Ground-state bootstrap of two planar rotors with nematic coupling

The angles φⱼ have period 2π, and nⱼ = −i ∂/∂φⱼ has no cut-off. H = n₁² + 2n₂² + V, with
  V = −4 cos 2φ₁ + 0.5 cos(φ₁ − φ₂) − cos 2φ₂ − cos(2φ₁ − 2φ₂).
Bound the ground energy E₀ on both sides.

Bounds are rounded outwards (lower ones down, upper ones up). Gaps and growth factors come from the printed numbers.

The ground state is invariant under (φ₁, φ₂) → (−φ₁, −φ₂) and (φ₁, φ₂) → (φ₁ + π, φ₂ + π). For an angle θ, write i[H, θ] = 2κm with [θ, m] = i, and V′ = i[m, V]. The stationarity of m sin tθ is the recursion 2κt⟨m cos tθ m⟩ = ⟨V′ sin tθ⟩ − ½κt³⟨cos tθ⟩. For instance, at t = 1:
  θ = 2φ₁: κ = 4, m = 0.5n₁, V′ = 4 sin 2φ₁ − 0.25 sin(φ₁ − φ₂) + sin(2φ₁ − 2φ₂)
    ⟨m cos θ m⟩ = (16 − 16⟨cos 2φ₁⟩ − ⟨cos(φ₁ + φ₂)⟩ + 4⟨cos 2φ₂⟩ − 16⟨cos 4φ₁⟩ + ⟨cos(3φ₁ − φ₂)⟩ − 4⟨cos(4φ₁ − 2φ₂)⟩)/64
  θ = 2φ₁ − 2φ₂: κ = 12, m = (n₁ − 2n₂)/6, V′ = (16 sin 2φ₁ − 3 sin(φ₁ − φ₂) − 8 sin 2φ₂ + 12 sin(2φ₁ − 2φ₂))/12
    ⟨m cos θ m⟩ = (12 + 8⟨cos 2φ₁⟩ − 3⟨cos(φ₁ − φ₂)⟩ + 16⟨cos 2φ₂⟩ − 144⟨cos(2φ₁ − 2φ₂)⟩ − 16⟨cos(4φ₁ − 2φ₂)⟩ + 3⟨cos(3φ₁ − 3φ₂)⟩ − 8⟨cos(2φ₁ − 4φ₂)⟩ − 12⟨cos(4φ₁ − 4φ₂)⟩)/576
  θ = φ₁ − φ₂: κ = 3, m = (n₁ − 2n₂)/3, V′ = (16 sin 2φ₁ − 3 sin(φ₁ − φ₂) − 8 sin 2φ₂ + 12 sin(2φ₁ − 2φ₂))/6
    ⟨m cos θ m⟩ = (−3 + 24⟨cos(φ₁ + φ₂)⟩ − 6⟨cos(φ₁ − φ₂)⟩ − 16⟨cos(3φ₁ − φ₂)⟩ + 3⟨cos(2φ₁ − 2φ₂)⟩ − 8⟨cos(φ₁ − 3φ₂)⟩ − 12⟨cos(3φ₁ − 3φ₂)⟩)/72

For a real periodic F, H is the local energy ε = (H exp F)/exp F plus a positive form in the operators ∂ⱼ − ∂ⱼF. Take
  F = 0.56 cos 2φ₁ − 0.16 cos(φ₁ − φ₂) + 0.15 cos 2φ₂ + 0.04 cos(2φ₁ − 2φ₂)
  ∂₁F = −1.12 sin 2φ₁ + 0.16 sin(φ₁ − φ₂) − 0.08 sin(2φ₁ − 2φ₂)
  ∂₂F = −0.16 sin(φ₁ − φ₂) − 0.3 sin 2φ₂ + 0.08 sin(2φ₁ − 2φ₂)
  ε = −0.7652 − 1.808 cos 2φ₁ + 0.2752 cos(φ₁ + φ₂) + 0.0584 cos(φ₁ − φ₂) + 0.1104 cos 2φ₂ + 0.6272 cos 4φ₁ − 0.1792 cos(3φ₁ − φ₂) − 0.4816 cos(2φ₁ − 2φ₂) − 0.096 cos(φ₁ − 3φ₂) + 0.09 cos 4φ₂ + 0.0896 cos(4φ₁ − 2φ₂) − 0.0384 cos(3φ₁ − 3φ₂) + 0.048 cos(2φ₁ − 4φ₂) + 0.0096 cos(4φ₁ − 4φ₂)
A sum of squares proves ε ≥ −2.46, so E₀ ≥ −2.46.

At level L, an operator O combines products of up to L of V's exponentials, and of up to L − 1 with one nⱼ. Every state has ⟨O†O⟩ ≥ 0, and the ground state is stationary and has ⟨O†[H, O]⟩ ≥ 0 too. The least and greatest ⟨H⟩ that they allow bound E₀, by exactly checked semidefinite duals. The gap is from the lower bound to the best trial energy, relative to the energy gained from V, −E₀ ≈ 1.78.

L | operators | lower, from ⟨O†O⟩ alone | lower | upper | gap | seconds
1 | 11 | −2.41 | −2.11 | none | 0.18 | 0.08
2 | 47 | −1.830 | −1.7874 | 0.05 | 0.0020 | 0.9

Trial states give E₀ ≤ −1.714 (a product state) and E₀ ≤ −1.7839 (all |nⱼ| ≤ 15). With constraints left out at level 2:

restriction | lower | distance from the best trial energy grows by
no exponential multiplies an nⱼ | −1.860 | ×22
⟨O†[H, O]⟩ ≥ 0 only at level 1, stationarity kept | −1.826 | ×12
no new operator uses 2φ₁ | −1.89 | ×30
no new operator uses 2φ₁ − 2φ₂ | −1.7932 | ×2.7
no new operator uses 2φ₂ | −1.798 | ×4.0

The constraints bound other means too. The last two columns are uncertified.

mean of | certified at level 2, with ⟨H⟩ ≤ the trial energy | an optimum of ⟨O†O⟩ ≥ 0 at level 1 | product state
cos(2φ₁ − 2φ₂) | [0.180, 0.195] | 0.32 | 0.14
cos(φ₁ − φ₂) | [−0.377, −0.301] | −0.48 | −0.30
cos 2φ₁ | [0.619, 0.644] | 0.66 | 0.65
cos 2φ₂ | [0.213, 0.231] | 0.38 | 0.22
n₁² | [0.985, 1.085] | 0.81 | 1.11
n₁n₂ | [−0.0459, −0.0373] | −0.045 | 0 within 10⁻⁴
n₂² | [0.130, 0.158] | 0.19 | 0.14

Second-order perturbation theory gives −2.146, which is provably too low. The harmonic approximation min V + ½Σω, with min V ≈ −6.5 and ω ≈ 4.93, 7.12, gives −0.475, which is provably too high.